Free energy of the Blume–Emery–Griffiths model on the maple-leaf lattice

The infinite maple-leaf lattice has sites A to F in each cell (x,y). The bonds are A–B, A–C, A–D, A–E(0,−1), A–F(0,−1), B–C, B–D(−1,0), B–E(−1,0), B–F(0,−1), C–D, C–E(−1,0), C–F, D–E, D–F, E–F and their translates, where a bare letter means cell 0. Each site has a spin σ = +1, 0 or −1. The Boltzmann weight has a factor (5/4)^(σᵢσⱼ) · (1/3)^(σᵢ²σⱼ²) for each bond and 5^(σᵢ²) for each site. Z sums these weights on a box of N sites with free boundaries. Bound p = lim (ln Z)/N, which is −βf per site.

Bounds are rounded outwards (lower ones down, upper ones up). Gaps and percentages come from the printed numbers.

Give the states +, 0, − independent probabilities (5/22, 6/11, 5/22) on every site. By Gibbs–Bogoliubov, p is at least any state's entropy plus its mean log weight, here 1.00408 + 0.51653 ln(1/3) + (5/11) ln 5, so p ≥ 1.1681.

Order the sites by y, then x, then letter, and write the weight as a product of one factor W per site, which depends on that site and on a few earlier ones, its shield. Summing over the last site turns its W into a number R(shield), and so on backwards, so each site multiplies Z by between min R and max R. Moving a positive factor from some sites in one W to their translates in another leaves p unchanged, and can make R more even. Each site is numbered 0, and its shield 1, 2, … is the first k of its list, but always includes those before the semicolon, with which it interacts.
A: F(0,−1), E(0,−1); E(−1,0), D(−1,0), F(1,−1), E(1,−1)
B: A, E(−1,0), D(−1,0), F(0,−1); F(1,−1), E(1,−1)
C: B, A, E(−1,0); F(1,−1), E(1,−1), F(−1,0)
D: C, A; F(1,−1), E(1,−1), F(2,−1), F(−1,0)
E: D; F(1,−1), C, E(1,−1), F(2,−1), F(−1,0)
F: E, D, C; F(−1,0), E(−1,0), F(2,−1)
Shield states are listed up to reversing all spins.

With nothing moved, only the sites that interact with site 0 matter.
A: W = (5/4)^(σ₀σ₁ + σ₀σ₂) · (1/3)^(σ₀²σ₁² + σ₀²σ₂²) · 5^(σ₀²), so R(++) = 125/144 + 1 + 16/45 = 1601/720, R(+0) = R(0+) = 25/12 + 1 + 4/3 = 53/12, R(+−) = 2×5/9 + 1 = 19/9, R(00) = 2×5 + 1 = 11.
B: W = (5/4)^(σ₀σ₁ + σ₀σ₂ + σ₀σ₃ + σ₀σ₄) · (1/3)^(σ₀²σ₁² + σ₀²σ₂² + σ₀²σ₃² + σ₀²σ₄²) · 5^(σ₀²). The 41 sums run from R(++−−) = 2×0.0617 + 1 ≈ 1.123 to R(0000) = 2×5.00 + 1 = 11.00.
C: W = (5/4)^(σ₀σ₁ + σ₀σ₂ + σ₀σ₃) · (1/3)^(σ₀²σ₁² + σ₀²σ₂² + σ₀²σ₃²) · 5^(σ₀²), so R(+++) = 0.362 + 1 + 0.095 = 1.457, R(++0) = R(+0+) = R(0++) = 0.868 + 1 + 0.356 = 2.224, R(++−) = R(+−+) = R(+−−) = 0.2315 + 1 + 0.1481 ≈ 1.380, R(+00) = R(0+0) = R(00+) = 2.0833 + 1 + 1.3333 ≈ 4.417, R(+0−) = R(+−0) = R(0+−) = 2×0.5556 + 1 ≈ 2.111, R(000) = 2×5.00 + 1 = 11.00.
D: W = (5/4)^(σ₀σ₁ + σ₀σ₂) · (1/3)^(σ₀²σ₁² + σ₀²σ₂²) · 5^(σ₀²), so R(++) = 125/144 + 1 + 16/45 = 1601/720, R(+0) = R(0+) = 25/12 + 1 + 4/3 = 53/12, R(+−) = 2×5/9 + 1 = 19/9, R(00) = 2×5 + 1 = 11.
E: W = (5/4)^(σ₀σ₁) · (1/3)^(σ₀²σ₁²) · 5^(σ₀²), so R(+) = 25/12 + 1 + 4/3 = 53/12, R(0) = 2×5 + 1 = 11.
F: W = (5/4)^(σ₀σ₁ + σ₀σ₂ + σ₀σ₃) · (1/3)^(σ₀²σ₁² + σ₀²σ₂² + σ₀²σ₃²) · 5^(σ₀²), so R(+++) = 0.362 + 1 + 0.095 = 1.457, R(++0) = R(+0+) = R(0++) = 0.868 + 1 + 0.356 = 2.224, R(++−) = R(+−+) = R(+−−) = 0.2315 + 1 + 0.1481 ≈ 1.380, R(+00) = R(0+0) = R(00+) = 2.0833 + 1 + 1.3333 ≈ 4.417, R(+0−) = R(+−0) = R(0+−) = 2×0.5556 + 1 ≈ 2.111, R(000) = 2×5.00 + 1 = 11.00.
Hence, rounding outwards, 19/9 × 1.123 × 1.379 × 19/9 × 53/12 × 1.379 ≤ e^(6p) ≤ 11 × 11.00 × 11.00 × 11 × 11 × 11.00, and 0.623 ≤ p ≤ 2.398.

At k = 1, move factors from 2 of A to 0 of E; 1 of A to 0 of F; 3 of B to 0 of D; 4 of B to 0 of F; 1 of C to 0 of B; 3 of C to 0 of E; 2 of D to 0 of A; 1 of D to 0 of C; 1 of E to 0 of D and 1,3 of C to 0,2 of B.
A: W = (5/4)^(σ₀σ₁ + σ₀σ₂) · (1/3)^(σ₀²σ₁² + σ₀²σ₂²) · 5^(σ₀²) · 2^(σ₁² + σ₂²) · (4/7)^(σ₀²), so R(++) = 125/63 + 4 + 256/315 = 2141/315, R(+0) = R(0+) = 50/21 + 2 + 32/21 = 124/21, R(+−) = 2×80/63 + 4 = 412/63, R(00) = 2×20/7 + 1 = 47/7.
B: W = (5/4)^(σ₀σ₁ + σ₀σ₂ + σ₀σ₃ + σ₀σ₄) · (1/3)^(σ₀²σ₁² + σ₀²σ₂² + σ₀²σ₃² + σ₀²σ₄²) · 5^(σ₀²) · (3/2)^(σ₃²) · 2^(σ₄²) · (2/5)^(σ₀²) · (8/3)^(σ₀²σ₂²). The 41 sums run from R(++−0) = 0.370 + 1.500 + 0.237 = 2.107 to R(0000) = 2×2.000 + 1 = 5.000.
C: W = (5/4)^(σ₀σ₁ + σ₀σ₂ + σ₀σ₃) · (1/3)^(σ₀²σ₁² + σ₀²σ₂² + σ₀²σ₃²) · 5^(σ₀²) · (5/2)^(σ₁² + σ₃²) · (4/7)^(σ₀²) · (3/8)^(σ₁²σ₃²), so R(+++) = 2.955, R(++0) = R(0++) = 4.248, R(++−) = R(+−+) = R(+−−) = 0.310 + 2.344 + 0.198 = 2.852, R(+0+) = 3.983, R(+00) = R(00+) = 2.976 + 2.500 + 1.905 = 7.381, R(+0−) = 3.832, R(+−0) = R(0+−) = 4.087, R(0+0) = 2.952, R(000) = 6.714.
D: W = (5/4)^(σ₀σ₁ + σ₀σ₂) · (1/3)^(σ₀²σ₁² + σ₀²σ₂²) · 5^(σ₀²) · (2/3)^(σ₀²) · (7/4)^(−σ₀² + σ₁² + σ₂²), so R(++) = 1.0127 + 3.0625 + 0.4148 = 4.490, R(+0) = R(0+) = 1.389 + 1.750 + 0.889 = 4.028, R(+−) = 2×0.648 + 3.063 = 4.359, R(00) = 2×1.905 + 1 = 4.810.
E: W = (5/4)^(σ₀σ₁) · (1/3)^(σ₀²σ₁²) · 5^(σ₀²) · (1/2)^(σ₀²) · (2/5)^(σ₀²) · (7/4)^(σ₁²), so R(+) = 35/48 + 7/4 + 7/15 = 707/240, R(0) = 3.
F: W = (5/4)^(σ₀σ₁ + σ₀σ₂ + σ₀σ₃) · (1/3)^(σ₀²σ₁² + σ₀²σ₂² + σ₀²σ₃²) · 5^(σ₀²) · (1/2)^(2σ₀²), so R(+++) = 0.090 + 1 + 0.024 = 1.114, R(++0) = R(+0+) = R(0++) = 0.217 + 1 + 0.089 = 1.306, R(++−) = R(+−+) = R(+−−) = 0.058 + 1 + 0.037 = 1.095, R(+00) = R(0+0) = R(00+) = 0.521 + 1 + 0.333 = 1.854, R(+0−) = R(+−0) = R(0+−) = 2×0.139 + 1 = 1.278, R(000) = 2×1.250 + 1 = 3.500.
Hence, rounding outwards, 124/21 × 2.107 × 2.852 × 4.027 × 707/240 × 1.094 ≤ e^(6p) ≤ 2141/315 × 5.000 × 7.381 × 4.810 × 3 × 3.500, and 1.022 ≤ p ≤ 1.575.

Next, arbitrary moved factors are optimized for each side separately, the lower one by a local search. The upper bound is then the Markov entropy decomposition, which replaces the entropy per site by that of a site given its shield. Gaps are relative to Δ = p − 0.9509, the gain over uniformly random states, which is 0.300 at the midpoint of the best bounds.
k | shield states | p ≥ | p ≤ | gap/Δ | time
1 | 81 | 1.223 | 1.285 | 21% | 0.3 s
2 | 84 | 1.224 | 1.285 | 20% | 0.2 s
3 | 111 | 1.240 | 1.262 | 7.3% | 0.3 s
4 | 246 | 1.2487 | 1.2526 | 1.3% | 0.4 s
5 | 732 | 1.25031 | 1.25131 | 0.33% | 1 s
6 | 2,190 | 1.25060 | 1.25101 | 0.14% | 9 s

The Bethe approximation, 1.2689, lies 6.0% of Δ above the best upper bound. At k = 4, the upper bound is 2.398 with nothing moved, 1.4158 with one-site factors, 1.2546 with pairs, 1.2530 with triples and 1.2526 with four-site factors, as with all factors.

The local distribution that attains the k = 6 upper bound has, uncertified, ⟨σᵢσⱼ⟩ = 0.040, ⟨σᵢ²σⱼ²⟩ = 0.169 and ⟨σᵢ²⟩ = 0.464, against 0, 0.207 and 0.455 in the product state. With the weight 5^(σᵢ²) changed to w^(σᵢ²), w = 100/21 gives p ≤ 1.22848 and w = 21/4 gives p ≤ 1.27376. As p is convex in ln w, with slope ⟨σᵢ²⟩, chords to p ≥ 1.25060 prove 0.453 ≤ ⟨σᵢ²⟩ ≤ 0.475, averaged over sites.